Elementary eigenfunctions of NLi⁹⁺ at E = −1/2

An electron in ℝ³ has H = −½Δ − 7/r_A − 3/r_B in atomic units, with A and B fixed R apart. In ξ = (r_A+r_B)/R and η = (r_B−r_A)/R, some eigenfunctions are an exponential times a polynomial. At which distances does that happen for axial angular momentum 2 and energy −1/2? Which levels are these, and what bounds follow at other R?

Bounds are rounded outwards (lower ones down, upper ones up). Slacks come from the printed bounds.

Put p = (1/2)R and ψ = (x+iy)²f(ξ)g(η), with AB along z. Then 2r_Ar_B(H + 1/2) acts on fg as X + Y, where
X = −(ξ²−1)∂² − 6ξ∂ + p²(ξ²−1) − 20pξ and Y = −(1−η²)∂² + 6η∂ + p²(1−η²) − 8pη,
the last coefficients being R times the charges' sum 10 and difference 4. A solution needs Xf = αf and Yg = −αg. With s = ξ − 1, X acts as follows on the powers of s that multiply e^(−ps):
1 → −14p − 14ps,
s → −6 + (−10p − 6)s − 12ps²,
s² → −16s + (−6p − 14)s² − 10ps³,
s³ → −30s² + (−2p − 24)s³ − 8ps⁴,
s⁴ → −48s³ + (2p − 36)s⁴ − 6ps⁵,
s⁵ → −70s⁴ + (6p − 50)s⁵ − 4ps⁶,
s⁶ → −96s⁵ + (10p − 66)s⁶ − 2ps⁷,
s⁷ → −126s⁶ + (14p − 84)s⁷.
So it keeps polynomials of degree 7. In w = −η − 1, −Y has the same form, and keeps those of degree 1:
1 → −2p − 2pw,
w → −6 + (2p − 6)w.

The leading minors of α minus the first tridiagonal matrix begin
α + 14p,
α² + 24pα + 6α + 140p²,
α³ + 30pα² + 20α² + 284p²α + 180pα + 84α + 840p³ − 728p²,
α⁴ + 32pα³ + 44α³ + 344p²α² + 640pα² + 564α² + 1408p³α − 752p²α + 2688pα + 2016α + 1680p⁴ − 23296p³ − 17472p².
The leading minors of α minus the second tridiagonal matrix are
α + 2p,
α² + 6α − 4p².
Eliminating α, the two determinants share a root, for p ≠ 0, exactly when 1024p⁸ − 190480p⁶ + 10168800p⁴ − 133947900p² + 456080625 = 0. That has 4 positive roots. The zeros of f on ξ > 1 and of g on |η| < 1 then say which level it is, by Sturm's theorem, and it is named after its united-atom limit.

p ≈ 2.325, R₀ in [4.6493, 4.6494], α ≈ 2.53: f ≈ (ξ+0.70)(ξ−1.29)(ξ−1.75)(ξ−2.41)(ξ−3.29)(ξ−4.46)(ξ−6.10)e^(−pξ) has 6 nodes and g ≈ (η+1.84)e^(pη) has no node, so this is 9dδ.
p ≈ 3.443, R₀ in [6.8851, 6.8852], α ≈ −10.51: f ≈ (ξ+0.84)(ξ+0.52)(ξ−1.24)(ξ−1.63)(ξ−2.18)(ξ−2.95)(ξ−4.04)e^(−pξ) has 5 nodes and g ≈ (η−0.66)e^(pη) has one node, so this is 9fδ.
p ≈ 8.456, R₀ in [16.912, 16.913], α ≈ 14.18: f ≈ (ξ+0.91)(ξ+0.74)(ξ−1.07)(ξ−1.20)(ξ−1.40)(ξ−1.68)(ξ−2.10)e^(−pξ) has 5 nodes and g ≈ (η+1.19)e^(pη) has no node, so this is 8dδ.
p ≈ 9.861, R₀ in [19.722, 19.723], α ≈ −22.95: f ≈ (ξ+0.94)(ξ+0.83)(ξ+0.64)(ξ−1.08)(ξ−1.22)(ξ−1.43)(ξ−1.77)e^(−pξ) has 4 nodes and g ≈ (η−0.86)e^(pη) has one node, so this is 8fδ.

By the virial theorem the product RE falls along a level as R grows. So (−1/2)R₀/R is a lower bound at every R < R₀, and an upper bound at every R > R₀. Here it is beside enclosures from long Laguerre and Legendre series with proved tails, the slack being its distance from their nearer end:
level | R | bound | enclosure | slack/(−E)
9dδ | 4.5 | E ≥ −0.5166 | [−0.5024, −0.5023] | 2.8%
9dδ | 5 | E ≤ −0.4649 | [−0.4948, −0.4947] | 6.0%
9fδ | 6.5 | E ≥ −0.5297 | [−0.5054, −0.5053] | 4.8%
9fδ | 7 | E ≤ −0.4917 | [−0.4985, −0.4984] | 1.3%
8dδ | 16 | E ≥ −0.5286 | [−0.5044, −0.5043] | 4.8%
8dδ | 18 | E ≤ −0.4697 | [−0.4952, −0.4951] | 5.1%
8fδ | 19 | E ≥ −0.5191 | [−0.5034, −0.5033] | 3.1%
8fδ | 20 | E ≤ −0.4930 | [−0.4988, −0.4987] | 1.1%